Saturation field of competing exchange on the stacked maple-leaf lattice, J = (0.6, 0.4, 1, −1)

Spins 1/2 sit on the infinite stacked maple-leaf lattice (identical layers directly above each other). Its 3D cell has six sites (A1 to A6), and A4(0,−1,0) is A4 shifted by (0,−1,0) cells. Each cell's 21 bonds form four symmetry classes:
class 1, J₁ = 0.6: A1–A2, A1–A5, A2–A5, A3–A4, A3–A6, A4–A6 (in a layer, making triangles)
class 2, J₂ = 0.4: A1–A4(0,−1,0), A2–A6, A3–A5(−1,0,0) (in a layer, making dimers)
class 3, J₃ = 1: A1–A3(1,0,0), A1–A6(0,−1,0), A2–A3, A2–A4(0,−1,0), A4–A5(−1,0,0), A5–A6 (in a layer, making hexagons)
class 4, J₄ = −1: A1–A1(0,0,1), A2–A2(0,0,1), A3–A3(0,0,1), A4–A4(0,0,1), A5–A5(0,0,1), A6–A6(0,0,1) (between layers, making chains)
H = Σ J Sᵢ·Sⱼ − h Σ Sᶻᵢ counts each bond once, with ħ = 1. Bound h*, the least h at which the fully polarized state is a ground state.

Bounds are rounded outwards (lower ones down, upper ones up). Gaps come from the printed bounds.

Let p₁, p₂, p₃, p₄ average the singlet projector Π = 1/4 − S·S by class, and n average ν = 1/2 − Sᶻ. A cell's energy exceeds the polarized state's by −3.6 p₁ − 1.2 p₂ − 6p₃ + 6p₄ + 6hn. Since 0 ≤ Πᵢⱼ ≤ νᵢ + νⱼ, and the antiferromagnetic couplings sum to 3.6 at A1, h* ≤ 3.6.

Give a magnon, or one flipped spin, the amplitudes u = −4, −3, 4, −4, 4, −3 on A1, A2, A3, A4, A5, A6, changing sign with each step along the second axis. A bond's Π is then (Δu)²/2, and by class Σ(Δu)² is 2 × 1² + 2 × 7² + 2 × 8² = 228, 64, 4 × 7² + 2 × 8² = 324 and 0. So h* ≥ (0.6 × 228 + 0.4 × 64 + 324)/(2 × 82) = 608/205 > 2.965.

This optimized state lies below the polarized one for h under its entry, by interval arithmetic.
state | h* ≥
one magnon, with Bloch phases (120°, 120°, 0°) per cell | 3.016
A search for compact bound states of two, three or four magnons found none that beats one magnon.

Spread the coefficients of −3.6 p₁ − 1.2 p₂ − 6p₃ + 6p₄ + 6hn over a cluster to make an operator W, perhaps with added terms whose weights cancel over equivalent places. If W ≥ 0, then summing its symmetry copies shows that no state lies below the polarized one, so h* ≤ h. Here is one of 12 clusters tried with tuned weights, the best trade-off of bound and simplicity in its size range:
I, A1 with six of its seven neighbours: A1, A3(1,0,0), A5, A2, A6(0,−1,0), A1(0,0,1), A1(0,0,−1)
The table has the best h at which a search by Newton's method certified each, to 0.001, with the number of free weights in brackets.
cluster | sites | equal weights | tuned weights | added pair terms | added three-site terms | gap relative to 3.016 | seconds
I | 7 | 4.794 | 3.017 (8) | 3.017 (18) | 3.017 (20) | 0.033% | 1

At h = 3.02, number the sites of I from 1 to 7 and share out these weights evenly:
Π, class 1, total −3.6: −2.073 over 1–3; −0.764 over 1–4; −0.763 over 3–4
Π, class 2, total −1.2: −1.2 over 2–3
Π, class 3, total −6: −6 over 1–2; 0 over 1–5
Π, class 4, total 6: 6 over 1–6, 1–7
ν, total 18.12: 8.076 over 1; 6.353 over 2; 2.534 over 3; 1.148 over 4; 0.003 over 5; 0.006 over 6, 7
With 1 to 6 flipped spins, W's lowest levels are 0.0029, 0.0059, 0.40, 1.1, 2.1, 5.2, and no other sector of flipped spins goes below the least of them. Interval Cholesky factorization proves W ≥ 0.0028 outside the polarized state, where it vanishes, so h* ≤ 3.02. The table's 3.017 comes from a separate certificate at that h, with the weights tuned to seven decimals.

The best upper bound is the table's entry for I with tuned weights, whose certificate isn't printed. So 3.016 ≤ h* ≤ 3.017. The two sides are only 0.001 apart.